Two-electron density-matrix bounds for quartet VH⁺ at 2.8 Å, (5e, 7o)

The bond is stretched from 1.63 to 2.8 Å. H is the Coulomb Hamiltonian of 5 electrons in the 7 natural orbitals of a ⁴A₂ CASSCF/cc-pVDZ solution, with 9 inner orbitals (5 a₁, 2 b₁, 2 b₂) kept full. This finite model is defined by its integrals in double precision, and its lower bounds say nothing about the continuum.

Orbitals (C2v labels; main atomic weights; outer means beyond the valence shells):
1 (a₁): σ; H 1s 54%, V 4s 42%
2 (a₁): V 3dδ
3 (b₁), 4 (b₂): V 3dπ
5 (a₁): σ*; V 4s 52%, H 1s 45%
6 (a₁): outer σ
7 (a₂): V 3dδ

The determinant Φ with occupations |2111000⟩ and unpaired spins up lies at −943.1164 hartree. E is H's lowest quartet eigenvalue, in millihartree (mEh) from there, and −E will be called the correlation energy. How closely does each positivity condition bound E, and what does it forbid?

Energy bounds are rounded outwards (lower ones down, upper ones up). The gaps and percentages that follow come from the printed numbers, and are rounded up where marked ≤ and down where marked ≥.

⟨H⟩ is linear in the one- and two-electron density matrices (the moments), so its minimum under conditions that every state obeys is a lower bound, here certified in interval arithmetic. The minimizing moments are called the optimum. With annihilators a, occupations n = a†a and their total N, ⟨B†B⟩ ≥ 0 for any linear combination B of monomials aa (D), a†a† (Q) or a†a (G). For aaa (T1), the three-electron terms cancel in ⟨B†B + BB†⟩ ≥ 0. With S_z = S = 3/2, the sum rules are ⟨X(N↑ − 4)⟩ = ⟨X(N↓ − 1)⟩ = ⟨XS₊⟩ = 0 for X = 1 or a†a. They fix 6 ↑↑, 4 ↑↓ and 0 ↓↓ electron pairs, and 3, 18 and 15 hole pairs. The 513 distinct moments fill blocks of these sizes.
operators | A₁ | A₂ | B₁ | B₂
D, Q, ΔS_z = 0 | 19 | 10 | 10 | 10
D, Q, ΔS_z = ±1 | 6 | 5 | 5 | 5
G, ΔS_z = 0 | 38 | 20 | 20 | 20
G, ΔS_z = ±1 | 19 | 10 | 10 | 10
T1, ΔS_z = ±1/2 | 39 | 36 | 36 | 36
T1, ΔS_z = ±3/2 | 5 | 10 | 10 | 10

H couples Φ by V = 134 mEh to a function with occupations |0111200⟩ that lies Δ = 217 above it, so those two alone reach about Δ/2 − √(V² + Δ²/4) = −64. Full CI (60 ⁴A₂ functions) gives a state Ψ with the leading weights |2111000⟩ 0.721, |0111200⟩ 0.165, |1111100⟩ 0.112, |0111020⟩ 0.0010 and occupations 1.555, 1.000, 1.000, 1.000, 0.443, 0.002, 0.000. Ψ proves E ≤ −71.2688 and is numerically exact, so a lower bound's gap to that is its own slack. Among cheaper upper bounds, CISD (32 functions) gives −71.2588 and CISDT (53 functions) gives −71.2688, with excitations counted by orbital occupations.

In the ladder, Pauli caps each spin orbital at one electron. An eigenvalue is the least value of a condition's mean square over B with coefficients of norm 1, and the last column has those below −10⁻⁵ of the next two conditions, at each optimum.
conditions | E ≥ | gap | gap over −E | seconds | eigenvalues
D | −1105 | 1033.7312 | 1450% | 0.08 | Q −1.5, G −4.8
D+Pauli | −715 | 643.7312 | 903% | 0.09 | Q −1.0, G −2.4
DQ | −226.1 | 154.8312 | 217% | 0.1 | G −0.52, T1 −0.38
DG | −71.2724 | 0.0036 | 0.0051% | 0.2 | T1 −0.00003
DQG | −71.2724 | 0.0036 | 0.0051% | 0.2 | T1 −0.00003
DQG+T1 | −71.2690 | 0.0002 | ≤ 0.00029% | 0.5 | –

D alone lets orbital 2 [V 3dδ] hold 2.50 electrons, and Pauli closes 38% of the D gap.

The D+Pauli optimum violates Q, for example on orbitals 1 [σ] and 5 [σ*]. For B = a†₁↑a†₅↑, B†B = (1−n₁↑)(1−n₅↑) = 1 − n₁↑ − n₅↑ + n₁↑n₅↑ has the mean 0.001 in Ψ, but −0.991 in that optimum. In all, Q closes 76% of the D+Pauli gap. Imposing this inequality alone gives E ≥ −547, or 34% of the gain from Q. All of Q on these 2 orbitals gives E ≥ −340, or 77% of that gain.

The DQ optimum violates G, for example on orbitals 1 [σ] and 2 [V 3dδ]. For B = a†₂↑a₁↓, B†B = n₁↓(1−n₂↑) = n₁↓ − n₁↓n₂↑ has the rounded mean 0.000 in Ψ, but −0.303 in that optimum. In all, G closes 99.998% of the DQ gap. Imposing this inequality alone gives E ≥ −225.0, or 0.7% of the gain from G. All of G on these 2 orbitals gives E ≥ −223.8, or 1.5% of that gain.

Q adds next to nothing to DG.

The DQG optimum violates T1, for example on orbitals 1 [σ], 5 [σ*] and 6 [outer σ]. For B = a₆↑a₅↑a₁↑ (braces are anticommutators), {B†, B} = n₁↑n₅↑n₆↑ + (1−n₁↑)(1−n₅↑)(1−n₆↑) = 1 − n₁↑ − n₅↑ − n₆↑ + n₁↑n₅↑ + n₁↑n₆↑ + n₅↑n₆↑ has the mean 0.000005 in Ψ, but −0.000018 in that optimum. In all, T1 closes 94% of the DQG gap. Imposing this inequality alone gives E ≥ −71.2717, or 21% of the gain from T1. All of T1 on these 3 orbitals gives E ≥ −71.2711, or 38% of that gain.

The optima's moments, here and above, are uncertified. In this selection, n with no arrow counts both spins, and S is an orbital's spin.
rounded mean of | Ψ | DQG+T1 | DQG | DQ
n₁ | 1.555 | 1.555 | 1.555 | 0.940
n₂, n₃, n₄ | 1.000 | 1.000 | 1.000 | 1.000
n₅ | 0.443 | 0.443 | 0.443 | 0.887
n₆ | 0.002 | 0.002 | 0.002 | 0.034
n₇ | 0.000 | 0.000 | 0.000 | 0.139
a†₅↑a†₅↓a₁↓a₁↑ | −0.345 | −0.345 | −0.345 | 0.000
a†₆↑a†₆↓a₁↓a₁↑ | −0.027 | −0.027 | −0.027 | 0.000
a†₆↑a†₆↓a₅↓a₅↑ | 0.013 | 0.013 | 0.013 | 0.000
S₃·S₄ | 0.250 | 0.250 | 0.250 | 0.213
S₁·S₅ | 0.028 | 0.028 | 0.028 | 0.059

So −71.2690 ≤ E ≤ −71.2688. CISD provably holds at least 71.2588/71.2724 ≥ 99.9% of the correlation energy by DQG, and 71.2588/71.2690 ≥ 99.9% by DQG+T1.